How much frustration a ferromagnet on the frustrated bilayer triangular lattice survives, J = (−1, −1, J₃)

Spins 1/2 sit on the infinite frustrated bilayer triangular lattice. Its 2D cell has two sites (A1, A2), and A1(1,0) is A1 shifted by (1,0) cells. Each cell's 13 bonds form three symmetry classes:
class 1, J₁ = −1: A1–A1(1,0), A1–A1(0,1), A1–A1(1,−1), A2–A2(1,0), A2–A2(0,1), A2–A2(1,−1) (in a layer, making separate nets)
class 2, J₂ = −1: A1–A2 (rungs, making dimers)
class 3, J₃ > 0: A1–A2(1,0), A1–A2(−1,0), A1–A2(0,1), A1–A2(0,−1), A1–A2(1,−1), A1–A2(−1,1) (diagonals between the layers, making a connected net)
H = Σ J Sᵢ·Sⱼ counts each bond once, with ħ = 1. Bound J₃*, the largest J₃ at which the fully polarized state is a ground state.

Bounds, including the single magnon's threshold, are rounded outwards (lower ones down, upper ones up), and a tiny safety margin can shift even round values. Gaps and percentages come from the printed bounds, but the figure after “at least” is the exact difference, rounded down.

Let p₁, p₂, p₃ average the singlet projector Π = 1/4 − S·S by class. A cell's energy exceeds the polarized state's by 6p₁ + p₂ − 6J₃p₃. Three spins obey aΠ₁₂ + bΠ₂₃ ≥ Π₁₃/(1/a + 1/b) for a, b > 0, like conductances in series. The path A1–A2–A2(1,0) spans a class-3 bond. Sharing each ferromagnetic coupling among that path's symmetry copies gives 1 to its one class-1 bond and 1/6 to its one class-2 bond. So J₃* ≥ 1/(1 + 6) = 1/7.

To test a magnon, tilt the spins by small angles proportional to u = 0, 1 on A1, A2 in every cell. A bond's Π is then proportional to (Δu)², and by class Σ(Δu)² is 0, 1 and 6 × 1² = 6. So J₃* ≤ 1/6 < 0.167.

Each of these optimized states lies below the polarized one for J₃ over its entry, by interval arithmetic.
state | J₃* ≤
two unentangled spins, repeated by (1,0) (0,1), with p₃ = 0.50 | 0.167
one 16-site cluster, repeated by (3,−2) (1,2), with p₃ = 0.50 | 0.155
one 16-site cluster joined by four 4-site gates, repeated by (3,−2) (1,2), with p₃ = 0.50 | 0.155
A search for compact bound states of two, three or four magnons found none that beats one magnon.

Spread the coefficients of 6p₁ + p₂ − 6J₃p₃ over a cluster to make an operator W, perhaps with added terms whose weights cancel over equivalent places. If W ≥ 0, then summing its symmetry copies shows that no state lies below the polarized one, so J₃* ≥ J₃. Here are six of 50 clusters tried with tuned weights, each the best trade-off of bound and simplicity in its size range, except III, picked as a weaker contrast:
I, a 5-site simplex: A1, A2, A1(1,0), A2(1,0), A2(0,1)
II, a tetrahedron with four of its 20 neighbours: A1, A2, A2(1,0), A2(0,1), A1(1,0), A1(0,1), A2(−1,0), A2(0,−1)
III, A1 with seven of its 13 neighbours: A1, A2, A1(1,0), A1(−1,0), A1(0,1), A1(0,−1), A1(1,−1), A1(−1,1)
IV, a class-1 triangle with six of its 21 neighbours: A1, A1(1,0), A1(0,1), A2, A2(1,0), A2(0,1), A1(1,1), A1(1,−1), A1(−1,1)
V, A1 with twelve of its 13 neighbours: A1, A1(1,0), A1(−1,0), A1(0,1), A1(0,−1), A1(1,−1), A1(−1,1), A2(1,0), A2(−1,0), A2(0,1), A2(0,−1), A2(1,−1), A2(−1,1)
VI, a class-2 bond with its twelve neighbours: A1, A2, A1(1,0), A1(−1,0), A1(0,1), A1(0,−1), A2(1,0), A2(−1,0), A2(0,1), A2(0,−1), A1(1,−1), A1(−1,1), A2(1,−1), A2(−1,1)
The table has the best J₃ at which a search by Newton's method certified each, to 0.001, with the number of free weights in brackets.
cluster | sites | equal weights | tuned weights | added pair terms | added four-site terms | gap relative to 0.155 | seconds
I | 5 | 0.147 | 0.149 (3) | none free | 0.150 (4) | 3.2% | 0.2
II | 8 | 0.148 | 0.151 (9) | none free | 0.152 (42) | 1.9% | 0.8
III | 8 | 0.124 | 0.147 (1) | none free | none free | 5.2% | 0.8
IV | 9 | 0.149 | 0.152 (3) | none free | 0.152 (15) | 1.9% | 0.5
V | 13 | 0.151 | 0.152 (3) | 0.152 (5) | not run | 1.9% | 2
VI | 14 | 0.152 | 0.152 (3) | none free | not run | 1.9% | 2

At J₃ = 0.15, number the sites of II from 1 to 8 and share out these weights evenly:
Π, class 1, total 6: 2.3 over 1–5, 1–6; 1.74 over 2–3, 2–4; 0.17 over 2–7, 2–8; 0.91 over 3–4; 0.9 over 5–6; −0.02 over 7–8
Π, class 2, total 1: 0.35 over 1–2; 0.65 over 3–5, 4–6
Π, class 3, total −0.9: −0.33 over 1–3, 1–4; −0.06 over 1–7, 1–8; −0.27 over 2–5, 2–6; −0.24 over 3–6, 4–5
Interval Cholesky factorization proves W ≥ 0.0072 outside the polarized multiplet, where it vanishes, so J₃* ≥ 0.15. The table's 0.151 comes from a separate certificate at that J₃, with the weights tuned to seven decimals.

The best lower bound is the table's entry for II with added four-site terms, whose certificate isn't printed. So 0.152 ≤ J₃* ≤ 0.155. Cluster II closes 75% of the distance from 1/7 to 0.155. The softest single magnon found would put the threshold at 0.167, which the state of one 16-site cluster proves too high by at least 0.011.